Lowest level of a quantum-well structure with 250 meV barriers

In this cross-section the outer rectangles reach to infinity. The inner columns are 8, 6 and 6 nm wide, and the inner rows, from the top, 6 and 3 nm high.

  1   [2]   3   [4]   5
 [6]  [7]  [8]  [9]  10
 11  [12]  13   14   15
 16   17   18   19   20

Brackets mark the well material, with V = 0 and effective mass m = 0.045. Elsewhere V = 250 meV and m = 0.08. Bound the lowest level E of −∇·c∇ + V in the plane, where c = (38.1/m) meV·nm², and its binding energy below the continuum of the quantum wells. Then bound the probabilities of some well-occupied rectangles.

Bounds, including those on the binding energy and probabilities, are rounded outwards (lower ones down, upper ones up). Gaps, binding energies and the probabilities' ranges come from the printed bounds.

In meV and nm, c = 846.7 in the well and 476.3 outside. Motion along any one column or row costs at least that line's one-dimensional lowest level ε.

line | well widths | ε ≥
column 1, 6, 11, 16 | 6 nm | 71.3
column 2, 7, 12, 17 | unbounded | 0
column 3, 8, 13, 18 | 6 nm | 71.3
column 4, 9, 14, 19 | unbounded | 0
column 5, 10, 15, 20 | no well | 250
row 1, 2, 3, 4, 5 | 8 nm and 6 nm | 50.6
row 6, 7, 8, 9, 10 | unbounded | 0
row 11, 12, 13, 14, 15 | 8 nm | 50.6
row 16, 17, 18, 19, 20 | no well | 250

The outermost lines put the continuum's edge between 50.668 and 50.669. With ε as the potential along the other axis, and the smaller c throughout, the adiabatic bound is E ≥ 25.1 by columns and 30.5 by rows. Hard walls around an 8 nm strip give E ≤ 846.7×π²/64 ≤ 130.6, too high to show binding.

Hersch's method gives each shared border its own number p, and adds p∫ψ² over that border to the energy on one side and −p∫ψ² on the other, which changes nothing in total. Each rectangle then separates into intervals with these Robin coefficients at their ends (c∂ψ/∂n + pψ = 0), and E is at least the lowest rectangle's level. The table gives each interval's two coefficients and its ground state, with rounded constants and coordinates measured within the rectangle, and adds up the exact levels, each rounded down.

rectangle | x ends: ground state | y ends: ground state | level ≥
1 | (open, −270): exp(0.567x) | (−155, open): exp(−0.325y) | 250 − 153.1 − 50.5 = 46.4
2 | (270, 280): cos(0.236x − 0.93) | (−45, open): exp(−0.0531y) | 47.0 − 2.4 = 44.6
3 | (−280, −205): cosh(0.594(6−x) − 0.92) | (−130, open): exp(−0.273y) | 250 − 168.0 − 35.5 = 46.5
4 | (205, 310): cos(0.275x − 0.72) | (−125, open): exp(−0.148y) | 63.9 − 18.5 = 45.4
5 | (−310, open): exp(−0.651x) | (−35, open): exp(−0.0735y) | 250 − 201.8 − 2.6 = 45.6
6 | (open, −95): exp(0.112x) | (275, 155): cos(0.255y − 0.91) | −10.7 + 54.9 = 44.2
7 | (95, 85): cos(0.152x − 0.64) | (130, 45): cos(0.172y − 0.73) | 19.6 + 24.9 = 44.5
8 | (−85, 120): sinh(0.0824(6−x) + 0.66) | (260, 130): cos(0.244y − 0.90) | −5.8 + 50.2 = 44.4
9 | (−120, 330): sinh(0.0968(6−x) + 0.25) | (325, 125): sin(0.253y + 0.58) | −8.0 + 54.1 = 46.1
10 | (−330, open): exp(−0.693x) | (180, 35): sin(0.225y + 0.54) | 250 − 228.7 + 24.0 = 45.3
11 | (open, −145): exp(0.304x) | (245, −275): cosh(0.580y + 1.4) | 250 − 44.2 − 160.0 = 45.8
12 | (145, 165): cos(0.191x − 0.73) | (335, −130): sin(0.127y + 0.31) | 30.8 + 13.5 = 44.3
13 | (−165, 10): cosh(0.355(6−x) + 0.059) | (235, −260): cosh(0.548y + 1.5) | 250 − 60.1 − 143.1 = 46.8
14 | (−10, 260): sin(0.188(6−x) + 0.33) | (315, −325): cosh(0.683y + 2.1) | 250 + 16.8 − 222.1 = 44.7
15 | (−260, open): exp(−0.546x) | (275, −180): sinh(0.358y + 0.72) | 250 − 142.0 − 61.0 = 47.0
16 | (open, −190): exp(0.399x) | (open, −245): exp(0.514y) | 250 − 75.9 − 126.1 = 48.0
17 | (190, 200): sin(0.254(8−x) + 0.54) | (open, −335): exp(0.703y) | 250 + 30.6 − 235.7 = 44.9
18 | (−200, 35): cosh(0.424(6−x) + 0.18) | (open, −235): exp(0.493y) | 250 − 85.5 − 116.0 = 48.5
19 | (−35, 140): sin(0.102(6−x) + 0.33) | (open, −315): exp(0.661y) | 250 + 4.9 − 208.4 = 46.5
20 | (−140, open): exp(−0.294x) | (open, −275): exp(0.577y) | 250 − 41.2 − 158.8 = 50.0

Hence E ≥ 44.2, set by rectangle 6. Subdividing tightens this. Each row below uses the optimal p on its grid for the lower bound, and Rayleigh–Ritz with piecewise biquadratic functions for the upper one. Those end in exponential tails.

parts per inner side | per open side | numbers p | lower | upper | gap/binding | time
1 | 1 | 31 | 44.71 | 53.27 | 251% | 10 ms
2 | 2 | 142 | 46.76 | 47.85 | 32% | 30 ms
4 | 4 | 604 | 47.10 | 47.29 | 5.6% | 90 ms
8 | 8 | 2488 | 47.211 | 47.257 | 1.3% | 0.4 s
16 | 17 | 10676 | 47.242 | 47.254 | 0.35% | 2.3 s

It binds by 3.414 to 3.427 meV (the table divides by the first), where the adiabatic bound allows 20.2 and the certificate 6.5.

Add a potential ±v where the ground state has probability P. As a trial state it gives E(±v) ≤ E ± vP, so with E ≤ 47.254, Hersch's lower bounds on E(+v) and E(−v) confine P.

place | v | E(+v) ≥ | E(−v) ≥ | proved range of P | best trial state
2 | 2 | 48.009 | 46.326 | 37.7% to 46.4% | 42.1%
7 | 2 | 47.773 | 46.620 | 25.9% to 31.7% | 28.8%
6 | 5 | 47.567 | 46.795 | 6.2% to 9.2% | 7.6%
8 | 5 | 47.569 | 46.810 | 6.3% to 8.9% | 7.5%
the barrier | 5 | 47.547 | 46.868 | 5.8% to 7.8% | 6.8%